A moment hierarchy for spins 1 on a polyhedron of 10 triangles and 9 quadrilaterals

All 16 sites have spin s = 1. H = Σ J Sᵢ·Sⱼ over 33 bonds:
J = 1 on the path 1–2–…–16, 1–6, 1–10, 2–14, 2–15, 3–6, 3–14, 4–13, 4–14, 5–12, 6–8, 7–9, 7–10, 8–12, 9–12, 10–15, 11–16, 13–16, 14–16
It has 4.3×10⁷ states and 6 site symmetries. Enclose its ground-state energy E₀.

Bounds are rounded outwards (lower ones down, upper ones up). Gaps and percentages come from the printed bounds.

Luttinger–Tisza. As a matrix, J + diag(μ) ⪰ 0 for μ = 2.94 on {1,5,11}, 3.02 on {2,4,16}, 3 on {3,13,15}, 4.27 on {6,10,12}, 1.3 on {7,8,9} and 1.25 on {14}. Then H + ½Σ μSᵢ² is a sum of squares, and E₀ ≥ −½Σ μ s(s+1) = −½(3×2.94×2 + 3×3.02×2 + 3×3×2 + 3×4.27×2 + 3×1.3×2 + 1.25×2) ≥ −44.840. With s² instead, unentangled states have ⟨H⟩ ≥ −22.420.

Or split H into solvable pieces and their symmetry images, and add up the minima. S(A) sums the spins on the sites A:
  S₆·S(1,3,5,7,8) ≥ −1×(5 + 1) = −6; likewise S₁₀·S(1,7,9,11,15) and S₁₂·S(5,8,9,11,13)
  0.5 S₂·S(1,3) ≥ −0.5×1×(2 + 1) = −1.5; likewise S₂·S(1,15), S₄·S(3,5), S₄·S(5,13), S₁₆·S(11,13) and S₁₆·S(11,15)
  0.25 S(2,3,14)² ≥ 0; likewise S(2,14,15)², S(3,4,14)², S(4,13,14)², S(13,14,16)² and S(14,15,16)²
  0.5 S(7,8,9)² ≥ 0
Pairs in several pieces get their full J: 2×0.5 = 1 on 1–2, 2–3, 2–14, 3–14 (and pairs equivalent by symmetry). Subtract the squares' s(s+1) terms, 6×2 = 12. So E₀ ≥ −3×6 − 6×1.5 − 12 = −39. Luttinger–Tisza's optimum would make S₆·S(1,3,5,7,8) ≈ −8.5, below its minimum.

From above, couple spins of sizes a and b to c (a ⊗ b → c), step by step. In a coupled state Sᵢ acts as gᵢS(A) (projection theorem), with g = 1 at first. Joining A to B adds the energy K times the product S(A)·S(B), where K = Σ J gᵢgⱼ over the bonds between them:
  Align S(1,3,5,7) to 4: g = 1/4.
  Align S(2,4,16) to 3: g = 1/3.
  Align S(11,15) to 2: g = 1/2.
  S₈ with S₉, 1 ⊗ 1 → 0: product (0 − 2 − 2)/2 = −2, K = 1, energy −2.
  S(1,3,5,7) with S₆, 4 ⊗ 1 → 3: product (12 − 20 − 2)/2 = −5, K = 4×1×(1/4) = 1, energy −5; g scales by (20 − 5)/12 = 5/4 and −1/4.
  S(1,3,5,6,7) with S(11,15), 3 ⊗ 2 → 5: product (30 − 12 − 6)/2 = 6, K = 0, energy 0; g scales by (12 + 6)/30 = 3/5 and 2/5.
  S(1,3,5,6,7,11,15) with S₁₀, 5 ⊗ 1 → 4: product (20 − 30 − 2)/2 = −6, K = 2×1×(3/16) + 2×1×(1/5) = 0.775, energy −4.65; g scales by (30 − 6)/20 = 6/5 and −1/5.
  S(2,4,16) with S₁₄, 3 ⊗ 1 → 3: product (12 − 12 − 2)/2 = −1, K = 3×1×(1/3) = 1, energy −1; g scales by (12 − 1)/12 = 11/12 and 1/12.
  S(2,4,14,16) with S₁₂, 3 ⊗ 1 → 4: product (20 − 12 − 2)/2 = 3, K = 0, energy 0; g scales by (12 + 3)/20 = 3/4 and 1/4.
  S(1,3,5,6,7,10,11,15) with S₁₃, 4 ⊗ 1 → 5: product (30 − 20 − 2)/2 = 4, K = 0, energy 0; g scales by (20 + 4)/30 = 4/5 and 1/5.
  S(1,3,5,6,7,10,11,13,15) with S(2,4,12,14,16), 5 ⊗ 4 → 1: product (2 − 30 − 20)/2 = −24, K = 6809/12000, energy −13.618.
So E₀ ≤ −2 − 5 − 4.65 − 1 − 13.618 = −26.268, with S = 1 carried by S(1…7,10…16).

Matrix-product states of spin 1 keeping 10, 30, 100 and 300 multiplets (13 s) certify E₀ ≤ −27.866, −28.345, −28.421 and −28.425. From below, minimize ⟨H⟩ over moments that obey ⟨O†O⟩ ≥ 0 for O in a growing span of operators, and two commutator conditions that any ground state meets. Quadratics are Sᵢ·Sⱼ, Sᵢ×Sⱼ and the symmetric traceless tensors SᵢᵃSⱼᵇ (also with i = j). Gaps are relative to the best trial energy, −28.425:
  the identity and the 16 spins, which is Luttinger–Tisza with the best μ (30 moments, <0.1 s): E₀ ≥ −44.779, gap 58%
  + quadratics on the 33 bonds (383 moments, 0.2 s): E₀ ≥ −30.001, gap 5.5%
  + quadratics on 84 pairs within distance 2 (1247 moments, 1 s): E₀ ≥ −29.348, gap 3.2%
  + quadratics on all 120 pairs (1370 moments, 3 s): E₀ ≥ −29.204, gap 2.7%
  + ⟨[H, Sᵢ·Sⱼ×Sₖ]⟩ = 0 (1370 moments, 4 s): E₀ ≥ −29.177, gap 2.6%
  + ⟨[O†, [H, O]]⟩ ≥ 0 (1370 moments, 9 s): E₀ ≥ −29.124, gap 2.5%
So −1.8203 ≤ E₀/16 ≤ −1.7765. Entanglement gains at least −22.42 + 28.425 = 6.005, and the enclosure's width, 0.699, is 12% of that.

The quadratics gain 15.575 in reaching −29.204. That bound falls to −30.649 (9% of the gain lost) without Sᵢ·Sⱼ, falls to −35.695 (42% of the gain lost) without Sᵢ×Sⱼ and falls to −29.213 (under 1% of the gain lost) without the tensors.

Uncertified mean ⟨Sᵢ·Sⱼ⟩ in the last relaxation (trial state in brackets), for 42 of the 120 pairs:
  distance 1: −1.329 (−1.276) on 3 pairs like 1–2, −1.138 (−1.168) on 6 pairs like 1–6, −1.074 (−1.090) on 6 pairs like 2–3, −0.208 (−0.385) on 3 pairs like 2–14, −1.144 (−1.180) on 3 pairs like 3–6, −0.627 (−0.380) on 3 pairs like 3–14, −0.711 (−0.531) on 6 pairs like 6–7
  distance 2: 0.859 (0.883) on 6 pairs like 1–3
  distance 3: −0.787 (−0.823) on 6 pairs like 1–4
The pieces' gap of 37% arises as the trial state's unrounded correlations give S₆·S(1,3,5,7,8) ≈ −4.6 against −6, 0.5 S₂·S(1,3) ≈ −1.18 against −1.5, 0.25 S(2,3,14)² ≈ 0.57 against 0 and 0.5 S(7,8,9)² ≈ 0.97 against 0.

With ⟨H⟩ at most the trial energy, quadratics and commutators certify that in any ground state ⟨Sᵢ·Sⱼ⟩, averaged over the 3 pairs like 3–14, is in [−1.312, 0.613], which leaves its sign open. Likewise S(S+1) ≤ 10.2, so the total spin is at most 2.